A ring of 22 squares around 1/3 of a flux quantum

· · · A B C ·
· · D E F G ·
H I J K ○ L M
N O P ○ ○ Q ·
· R S T U V ·

A flux f = 1/3 threads the hole ○, and the lettered unit squares are field-free, with Neumann walls. Bound the lowest eigenvalue λ₁ of the continuum magnetic Laplacian.

Bounds, including those on the difference between two levels, are rounded outwards (lower ones down, upper ones up). Gaps and that difference come from the printed bounds.

For an upper bound, let ψ have constant modulus, and let its phase change only across the strips from the hole to the outside: Q, T and U of length 1; BF and LM of length 2; AEK and NOP of length 3; HIJK of length 4. They cross at right angles in K, and add like resistors, to Σ1/length = 59/12, so λ₁ ≤ (2π/3)²/(22×59/12) ≤ 0.0406.

From below, split ψ into its means on the squares and a remainder, which costs at least π². That gives 1/λ₁ ≤ 1/a + 1/π², where a is the lowest level of the squares' graph Laplacian, with the phase 2π/3 on ST. Less 0.0193, that matrix has these Gaussian pivots:

square | neighbours | diagonal | pivot
A | B E | 1.9807 | 1.981
B | A C F | 2.9807 | 2.476
C | B G | 1.9807 | 1.577
D | E J | 1.9807 | 1.981
E | A D F K | 3.9807 | 2.842
F | B E G | 2.9807 | 1.918
G | C F L | 2.9807 | 1.441
H | I N | 1.9807 | 1.981
I | H J O | 2.9807 | 2.476
J | D I K P | 3.9807 | 2.935
K | E J | 1.9807 | 0.892
L | G M Q | 2.9807 | 2.185
M | L | 0.9807 | 0.523
N | H O | 1.9807 | 1.349
O | I N P R | 3.9807 | 2.320
P | J O S | 2.9807 | 1.611
Q | L V | 1.9807 | 1.089
R | O S | 1.9807 | 1.329
S | P R T | 2.9807 | 0.922
T | S U | 1.9807 | 0.896
U | T V | 1.9807 | 0.865
V | Q U | 1.9807 | 0.00030

All 22 are positive, so a > 0.0193 and λ₁ ≥ 0.0192. On Crouzeix–Raviart triangles of diameter h:

h | edges | Liu's bound | linear Ritz | gap/Ritz | time
1 | 148 | 0.0208 | 0.0258 | 19% | 20 ms
1/2 | 560 | 0.0221 | 0.0241 | 8.3% | 50 ms
1/4 | 2176 | 0.02266 | 0.02344 | 3.3% | 60 ms
1/8 | 8576 | 0.02288 | 0.02320 | 1.4% | 0.4 s

Given Liu's bound on a higher level, Lehmann–Goerisch with quartic elements encloses two.

f | graph bound | given | λ₁ | λ₂ | strips' bound
1/10 | 0.00184 | λ₃ ≥ 0.295 | 0.002223 to 0.002224 | 0.1763 to 0.1764 | 6π²/16225 ≤ 0.00365
1/5 | 0.00729 | λ₃ ≥ 0.323 | 0.008756 to 0.008758 | 0.1501 to 0.1502 | 24π²/16225 ≤ 0.0146
3/10 | 0.0158 | λ₃ ≥ 0.353 | 0.01902 to 0.01903 | 0.1226 to 0.1227 | 54π²/16225 ≤ 0.0329
1/3 | 0.0192 | λ₃ ≥ 0.362 | 0.02303 to 0.02304 | 0.1141 to 0.1142 | 8π²/1947 ≤ 0.0406
2/5 | 0.0261 | λ₃ ≥ 0.377 | 0.03112 to 0.03114 | 0.09938 to 0.09939 | 96π²/16225 ≤ 0.0584
9/20 | 0.0303 | λ₃ ≥ 0.384 | 0.03603 to 0.03604 | 0.09160 to 0.09162 | 243π²/32450 ≤ 0.0740
1/2 | 0.0320 | λ₃ ≥ 0.386 | 0.03804 to 0.03805 | 0.08864 to 0.08865 | 6π²/649 ≤ 0.0913

At f = 1/2 they avoid crossing by 0.0505 to 0.0507, and the lower quartic state has these probabilities, in percent and uncertified:

   ·    ·    ·  5.9  5.4  4.8    ·
   ·    ·  6.5  6.1  5.0  3.9    ·
 7.0  6.7  6.4  6.3    ○  2.0  2.0
 6.8  6.3  5.6    ○    ○  0.5    ·
   ·  5.7  4.4  2.2  0.5 <0.1    ·